Weighted cluster bounds for the infinite-U Hubbard model on the kagome strip at n = 7/10

Spin-½ electrons move on an infinite one-dimensional lattice with sites A, B, C, D and E in each cell, and the operators c are projected so that no site is doubly occupied. Each cell's bonds, with the far end's cell offset in brackets, are of three types:
  α (spokes): A–B, A–C, A–D, A–E
  β (edges): B–D, C–E
  γ (edges): D–B(1), E–C(1)
Coordination numbers are 4 for A, and 3 for B, C, D and E.

  H = −Σ_bonds t T_ij,

with T_ij = Σ_σ (c†_iσ c_jσ + h.c.) and n_i = n_i↑ + n_i↓. Here t = 1. There are n = 7/10 electrons per site, or 7/2 per cell, and e is the ground-state energy per site. How well do clusters of 2 to 10 sites bound e from below?

Bounds are rounded outwards (lower ones down, upper ones up), and levels are rounded down unless marked “about”; a tiny safety margin can shift even round values. Gaps and percentages come from the printed numbers.

Single bonds. Sharing each site's terms equally among its bonds writes H − μ Σ n_i, with μ = 3, as a sum of two-site operators h.
  α, 4 per cell (1 = A, 2 = B): h = −T_12 − 0.75 n_1 − n_2. With N = 0 to 2 electrons the lowest levels are 0, −0.875 − 0.125√65 ≥ −1.8828 and −1.75.
  β, 2 per cell (1 = B, 2 = D): h = −T_12 − (n_1 + n_2). The levels are 0, −2 and −2.
  γ, 2 per cell (1 = D, 2 = B): the same h as β.
A cell has ⟨Σ n_i⟩ = 3.5, so e ≥ [4 × (−1.8828) + 2 × (−2) + 2 × (−2) + 3 × 3.5]/5 ≥ −1.0063.

Upper bounds come from trial states. Uncorrelated sites, filled at random, have energy 0. A Fermi sea with one fixed spin direction on each site (a net spin of 0.35 per site) gives e ≤ −0.5800. Matrix-product states of bond dimension 16, 40 and 100 give e ≤ −0.7036, −0.7150 and −0.7175. A gap is the distance from a lower bound to −0.7175, relative to the energy 0.7175 gained over the uncorrelated sites.

Anderson's clusters. Averaging a ground state over the lattice's symmetries keeps its energy and gives equivalent terms equal means. The equivalent sites are B ~ C ~ D ~ E. So if a cluster operator h has the same total coefficient, for each type of term, as one cell of H − μ Σ n_i, then 5e − 3.5μ = ⟨h⟩, which is at least the lowest level λ of h over all sectors of particle number and Sᶻ. Each bound has its own best μ, and a cluster's means refer to a mixture of the lowest states of h with the right density. Several clusters (I, II, …) may share h, and then their λ add. In equal sharing, each of them counts once for every symmetric copy that it has per cell. The table gives the lower bound on e when each total is shared equally, and when the shares are optimized. Sites are named by position, so B1 is site B of cell 1.
row | sites | shape | bonds | largest sector | equal weights | optimized | gap | seconds
(a) | A0 B0 D0; A0 D0 B1 | triangle; path | 2α 1β; 1α 1γ | 6 | −1.0244 | −0.9709 | 35% | <0.1
(b) | A0 B0 D0; B0 D0 B1 | triangle; path | 2α 1β; 1β 1γ | 6 | −1.0230 | −0.9709 | 35% | <0.1
(c) | A0 B0 D0 B1 | triangle, one dangling site | 2α 1β 1γ | 12 | −0.9148 | −0.8787 | 22% | <0.1
(d) | A0 B0 D0 E0 B1 | triangle, two dangling sites | 3α 1β 1γ | 30 | −0.8763 | −0.8292 | 16% | <0.1
(e) | D0 A1 B1 D1 B2 | triangle, two dangling sites | 2α 1β 2γ | 30 | −0.9148 | −0.8484 | 18% | <0.1
(f) | A0 B0 C0 D0 E0 B1 | two triangles, one dangling site | 4α 2β 1γ | 90 | −0.8504 | −0.8013 | 12% | 0.2
(g) | A0 B0 C0 D0 E0 B1 C1 | two triangles, two dangling sites | 4α 2β 2γ | 210 | −0.8221 | −0.7881 | 9.8% | 0.2
(h) | A0 B0 C0 D0 E0 A1 B1 C1 | two triangles, 6-ring | 6α 2β 2γ | 560 | −0.7966 | −0.7776 | 8.4% | 0.4
(i) | D0 E0 A1 B1 C1 D1 E1 B2 | two triangles, three dangling sites | 4α 2β 3γ | 560 | −0.8197 | −0.7632 | 6.4% | 0.5
(j) | A0 B0 C0 D0 E0 A1 B1 C1 D1 | three triangles, 6-ring | 7α 3β 2γ | 1680 | −0.7946 | −0.7683 | 7.1% | 3
(k) | D0 E0 A1 B1 C1 D1 E1 B2 C2 | two triangles, four dangling sites | 4α 2β 4γ | 1680 | −0.8289 | −0.7539 | 5.1% | 0.8
(l) | A0 B0 C0 D0 E0 A1 B1 C1 D1 E1 | four triangles, 6-ring | 8α 4β 2γ | 4200 | −0.7912 | −0.7576 | 5.6% | 2
With equal weights (k) loses to some smaller cluster. Optimized, (g) with 7 sites beats every equal-weight row. At equal size, optimized (i) beats (h) and (k) beats (j) despite having fewer bonds.

Number the sites as listed, from 1. Row (a) has bonds α 12 13, β 23 in I and α 12, γ 23 in II. Its optimized weights, at μ = 3.24, round to
  h on I = −1.92(T_12 + T_13)/2 − 2 T_23 − 1.56 n_1 − 6.38(n_2 + n_3)/2.
  h on II = −2.08 T_12 − 2 T_23 − 1.68 n_1 − 4.57 n_2 − 2.01 n_3.
With 0, 1, 2, … electrons the lowest levels are about 0.00, −5.64, −7.935, −7.940 on I; 0.00, −6.40, −8.259, −8.260 on II. The proved minima give e ≥ [−7.9401 − 8.2601 + 3.24 × 3.5]/5 ≥ −0.9721. A separate certificate, not shown, has less rounded coefficients, and its own minima over all particle numbers give −0.9709.

Row (d) has bonds α 12 13 14, β 23, γ 35. Its optimized weights, at μ = 1.61, round to
  h = −0.87 T_12 − 1.95 T_13 − 1.18 T_14 − 2 T_23 − 2 T_35 − 1.61 n_1 − 1.33 n_2 − 3.68 n_3 − 0.56 n_4 − 0.87 n_5.
The levels are about 0.00, −6.39, −8.94, −9.784, −9.777, −8.05. The proved minimum gives e ≥ [−9.7843 + 1.61 × 3.5]/5 ≥ −0.8299. A separate certificate with less rounded coefficients gives −0.8292.

Row (f) has bonds α 12 13 14 15, β 24 35, γ 46. Its optimized weights, at μ = 1.72, round to
  h = −0.99 T_12 − 1.53(T_13 + T_15)/2 − 1.48 T_14 − 1.93 T_24 − 0.07 T_35 − 2 T_46 − 1.72 n_1 − 1.5 n_2 − 0.66(n_3 + n_5)/2 − 3.51 n_4 − 1.21 n_6.
The levels are about 0.00, −6.07, −8.77, −9.76, −10.026, −10.027, −8.60. The proved minimum gives e ≥ [−10.0270 + 1.72 × 3.5]/5 = −0.8014. A separate certificate with less rounded coefficients gives −0.8013.

Row (k) has bonds α 34 35 36 37, β 46 57, γ 14 25 68 79. In its certificate, at μ = 1.51, h is the sum over rows of the coefficient times the average of the operators.
operators | equal share | mean at equal shares (uncertified) | optimized coefficient, rounded
n_i on B, C, D and E, total −6.04:
  n_1, n_2, n_8, n_9 | 1/2 | 0.89 | −0.87
  n_4, n_5, n_6, n_7 | 1/2 | 0.55 | −5.17
The terms that leave no choice add −4(T_34 + T_35 + T_36 + T_37)/4 − 2(T_46 + T_57)/2 − 2(T_14 + T_25 + T_68 + T_79)/4 − 1.51 n_3.
The levels are about 0.00, −3.98, −6.60, −7.89, −8.67, −8.88, −9.054, −9.056, −8.85, −7.55. The proved minimum gives e ≥ [−9.0557 + 1.51 × 3.5]/5 ≥ −0.7542. A separate certificate with less rounded coefficients gives −0.7539. Equal weights let ⟨n_1⟩ exceed ⟨n_4⟩ by 0.34, and the optimum brings both to about 0.71.

Reweighting (k) gains 0.0750, or 67% of its gap at equal weights.

The gap 0.0364 of (k) splits among the terms of H by the difference of their uncertified means:
term | coefficient per site | mean in the bound | in the best trial state | part of the gap
T_ij on α bonds | −0.8 | 0.463 | 0.465 | −0.002
T_ij on β bonds | −0.4 | 0.498 | 0.468 | 0.012
T_ij on γ bonds | −0.4 | 0.461 | 0.396 | 0.026

Result: −0.7539 ≤ e ≤ −0.7175, a gap of 5.1%. The lower bound comes from the separate certificate for row (k). The best mean-field energy found, −0.5800, is too high by 0.1375 to 0.1739.